Ising diamond chain, with J₁, J₂, J₃, J₄, J₅, J₆ and h

Each cell of an infinite diamond chain has spins a, b and c, each ±1. A prime marks a spin of the previous cell. The energy is the sum over cells of w = J₁bc + J₂(ab + ac′) + J₃(ac + ab′) + J₄aa′ + J₅(bb′ + cc′) + J₆aa′b′c′ − h(a + b + c). Bound the least energy per cell, E₀, over all sequences, for (J₁, J₂, J₃, J₄, J₅, J₆, h) = (−3, 1, 1, 2, 2, 2, 1), (1, 1, 2, 1, 1, 2, 1) and (−2, 2, −1, −2, 2, 2, 2).

A sequence is a walk v → v′ on 8 states, the last cell, and w(x) is the cost of appending x. For any function u, u(v′) − u(v) telescopes, so E₀ ≥ min [w + u(v′) − u(v)] over all steps. Any cycle's mean cost is an upper bound, and the best u reaches the minimum mean cycle.

For (−3, 1, 1, 2, 2, 2, 1), no step is cheaper than appending +++ to −−−, so E₀ ≥ −3 − 2 − 4 − 2 − 3 = −14. Howard's policy iteration chooses one step p from each state, at first the cheapest. It keeps the best cycle, reroutes the states that miss it, and solves u(v) = w − (cycle mean) + u(v′) along p. The next round takes the steps of least w + u(v′). The table gives each round's p, after rerouting, and its u.

v | w(+++) | w(++−) | w(+−+) | w(+−−) | w(−++) | w(−+−) | w(−−+) | w(−−−) | p₁ | u₁
+++ | 6 | 8 | 8 | −2 | −8 | −2 | −2 | −8 | −++ | 4
++− | −4 | 6 | −2 | −4 | −6 | 8 | 0 | 2 | −++ | 6
+−+ | −4 | −2 | 6 | −4 | −6 | 0 | 8 | 2 | −++ | 6
+−− | −6 | 4 | 4 | 2 | −12 | 2 | 2 | 4 | −++ | 0
−++ | −2 | 0 | 0 | −10 | 0 | 6 | 6 | 0 | +−− | 1
−+− | −4 | 6 | −2 | −4 | −6 | 8 | 0 | 2 | −++ | 6
−−+ | −4 | −2 | 6 | −4 | −6 | 0 | 8 | 2 | −++ | 6
−−− | −14 | −4 | −4 | −6 | −4 | 10 | 10 | 12 | +++ | 1

Round 1: repeating (−++ +−−) gives E₀ ≤ −11. Take u = u₁. Then no excess Δ = w + u(v′) − u(v) + 11 is negative:

v | u | Δ(+++) | Δ(++−) | Δ(+−+) | Δ(+−−) | Δ(−++) | Δ(−+−) | Δ(−−+) | Δ(−−−)
+++ | 4 | 17 | 21 | 21 | 5 | 0 | 11 | 11 | 0
++− | 6 | 5 | 17 | 9 | 1 | 0 | 19 | 11 | 8
+−+ | 6 | 5 | 9 | 17 | 1 | 0 | 11 | 19 | 8
+−− | 0 | 9 | 21 | 21 | 13 | 0 | 19 | 19 | 16
−++ | 1 | 12 | 16 | 16 | 0 | 11 | 22 | 22 | 11
−+− | 6 | 5 | 17 | 9 | 1 | 0 | 19 | 11 | 8
−−+ | 6 | 5 | 9 | 17 | 1 | 0 | 11 | 19 | 8
−−− | 1 | 0 | 12 | 12 | 4 | 7 | 26 | 26 | 23

Δ vanishes along −−− → +++ → −−−, which repeats (+++ −−−), so E₀ = J₁ − J₄ − 2J₅ − J₆ = −11. The only other such cycle, (+−− −++), shares no state with it, so there is no residual entropy. Now vary J₃ alone. As E₀ is concave, certificates at the crossings and limits (not shown) prove the whole table.

a ground state | E₀ | range
(+−+ −+−) | 2J₃ − 3 | J₃ ≤ −4
(+++ −−−) | −11 | −4 ≤ J₃ ≤ 11/2
(+++ −++ +−−) | (−22 − 2J₃)/3 | 11/2 ≤ J₃ ≤ 25/4
(++− −−+) | 1 − 2J₃ | J₃ ≥ 25/4

For (1, 1, 2, 1, 1, 2, 1), no step is cheaper than appending ++− to −−−, so E₀ ≥ −1 − 4 − 1 − 2 − 1 = −9.

v | w(+++) | w(++−) | w(+−+) | w(+−−) | w(−++) | w(−+−) | w(−−+) | w(−−−) | p₁ | u₁ | p₂ | u₂
+++ | 9 | 3 | 5 | 3 | −7 | −5 | −7 | −1 | −++ | 0 | −−+ | −2
++− | 1 | −1 | −3 | −1 | −3 | 3 | −3 | 7 | +−+ | 0 | +−+ | 0
+−+ | −1 | −7 | −1 | −3 | −1 | 1 | 3 | 9 | ++− | −2 | ++− | −2
+−− | −1 | −3 | −1 | 1 | −5 | 1 | −1 | 9 | −++ | 2 | −++ | 2
−++ | 3 | −3 | −1 | −3 | −1 | 1 | −1 | 5 | ++− | 2 | ++− | 2
−+− | 3 | 1 | −1 | 1 | −5 | 1 | −5 | 5 | −++ | 2 | −−+ | 0
−−+ | 1 | −5 | 1 | −1 | −3 | −1 | 1 | 7 | ++− | 0 | ++− | 0
−−− | −7 | −9 | −7 | −5 | 1 | 7 | 5 | 15 | ++− | −4 | ++− | −4

Gaps are relative to the full range of the energy per cell, from the minimum to the maximum mean cycle, 20.
Round 1: repeating (+−+ ++−) gives E₀ ≤ −5. A worst step, +++ → −−+, gives E₀ ≥ −7, a gap of 10%.
Round 2: repeating (+−+ ++−) gives E₀ ≤ −5. Take u = u₂. Then no excess Δ = w + u(v′) − u(v) + 5 is negative:

v | u | Δ(+++) | Δ(++−) | Δ(+−+) | Δ(+−−) | Δ(−++) | Δ(−+−) | Δ(−−+) | Δ(−−−)
+++ | −2 | 14 | 10 | 10 | 12 | 2 | 2 | 0 | 2
++− | 0 | 4 | 4 | 0 | 6 | 4 | 8 | 2 | 8
+−+ | −2 | 4 | 0 | 4 | 6 | 8 | 8 | 10 | 12
+−− | 2 | 0 | 0 | 0 | 6 | 0 | 4 | 2 | 8
−++ | 2 | 4 | 0 | 0 | 2 | 4 | 4 | 2 | 4
−+− | 0 | 6 | 6 | 2 | 8 | 2 | 6 | 0 | 6
−−+ | 0 | 4 | 0 | 4 | 6 | 4 | 4 | 6 | 8
−−− | −4 | 0 | 0 | 0 | 6 | 12 | 16 | 14 | 20

Δ vanishes along +−+ → ++− → +−+, which repeats (++− +−+), so E₀ = J₄ − J₁ − 2J₅ − J₆ − h = −5. No other cycle ties. A cheapest fault, …(++− +−+) ++− −−+ ++− +−+ (++− +−+)…, pays 2 on ++− → −−+. Now vary h ≥ 0 alone.

a ground state | E₀ | range
(++− +−+) | −4 − h | 0 ≤ h ≤ 4
(+++ −++) | −2h | 4 ≤ h ≤ 12
(+++) | 12 − 3h | h ≥ 12

For (−2, 2, −1, −2, 2, 2, 2), no step is cheaper than appending +++ to ++−, so E₀ ≥ −2 − 2 − 2 − 2 − 6 = −14.

v | w(+++) | w(++−) | w(+−+) | w(+−−) | w(−++) | w(−+−) | w(−−+) | w(−−−) | p₁ | u₁
+++ | −2 | 4 | −2 | −4 | −2 | 0 | 6 | 0 | +−− | 0
++− | −14 | 0 | −14 | −8 | 2 | 12 | 10 | 12 | +++ | −6
+−+ | −8 | −2 | 0 | −2 | −4 | −2 | 12 | 6 | +++ | 0
+−− | −12 | 2 | −4 | 2 | −8 | 2 | 8 | 10 | +++ | −4
−++ | −2 | 4 | −2 | −4 | −2 | 0 | 6 | 0 | +−− | 0
−+− | −6 | 8 | −6 | 0 | −6 | 4 | 2 | 4 | +++ | 2
−−+ | 0 | 6 | 8 | 6 | −12 | −10 | 4 | −2 | −++ | −4
−−− | −12 | 2 | −4 | 2 | −8 | 2 | 8 | 10 | +++ | −4

Round 1: repeating (+−− +++) gives E₀ ≤ −8. Take u = u₁. Then no excess Δ = w + u(v′) − u(v) + 8 is negative:

v | u | Δ(+++) | Δ(++−) | Δ(+−+) | Δ(+−−) | Δ(−++) | Δ(−+−) | Δ(−−+) | Δ(−−−)
+++ | 0 | 6 | 6 | 6 | 0 | 6 | 10 | 10 | 4
++− | −6 | 0 | 8 | 0 | 2 | 16 | 28 | 20 | 22
+−+ | 0 | 0 | 0 | 8 | 2 | 4 | 8 | 16 | 10
+−− | −4 | 0 | 8 | 8 | 10 | 4 | 16 | 16 | 18
−++ | 0 | 6 | 6 | 6 | 0 | 6 | 10 | 10 | 4
−+− | 2 | 0 | 8 | 0 | 2 | 0 | 12 | 4 | 6
−−+ | −4 | 12 | 12 | 20 | 14 | 0 | 4 | 12 | 6
−−− | −4 | 0 | 8 | 8 | 10 | 4 | 16 | 16 | 18

Δ vanishes along +−− → +++ → +−−, which repeats (+++ +−−), so E₀ = J₁ + J₄ − 2J₅ + J₆ − h = −8. The only other such cycle, (++− +−+), shares no state with it, so there is no residual entropy. Now vary J₃ alone.

a ground state | E₀ | range
(+−+ −+−) | 2J₃ − 2 | J₃ ≤ −3
(+++ +−−) | −8 | −3 ≤ J₃ ≤ 2
(−++) | −4 − 2J₃ | J₃ ≥ 2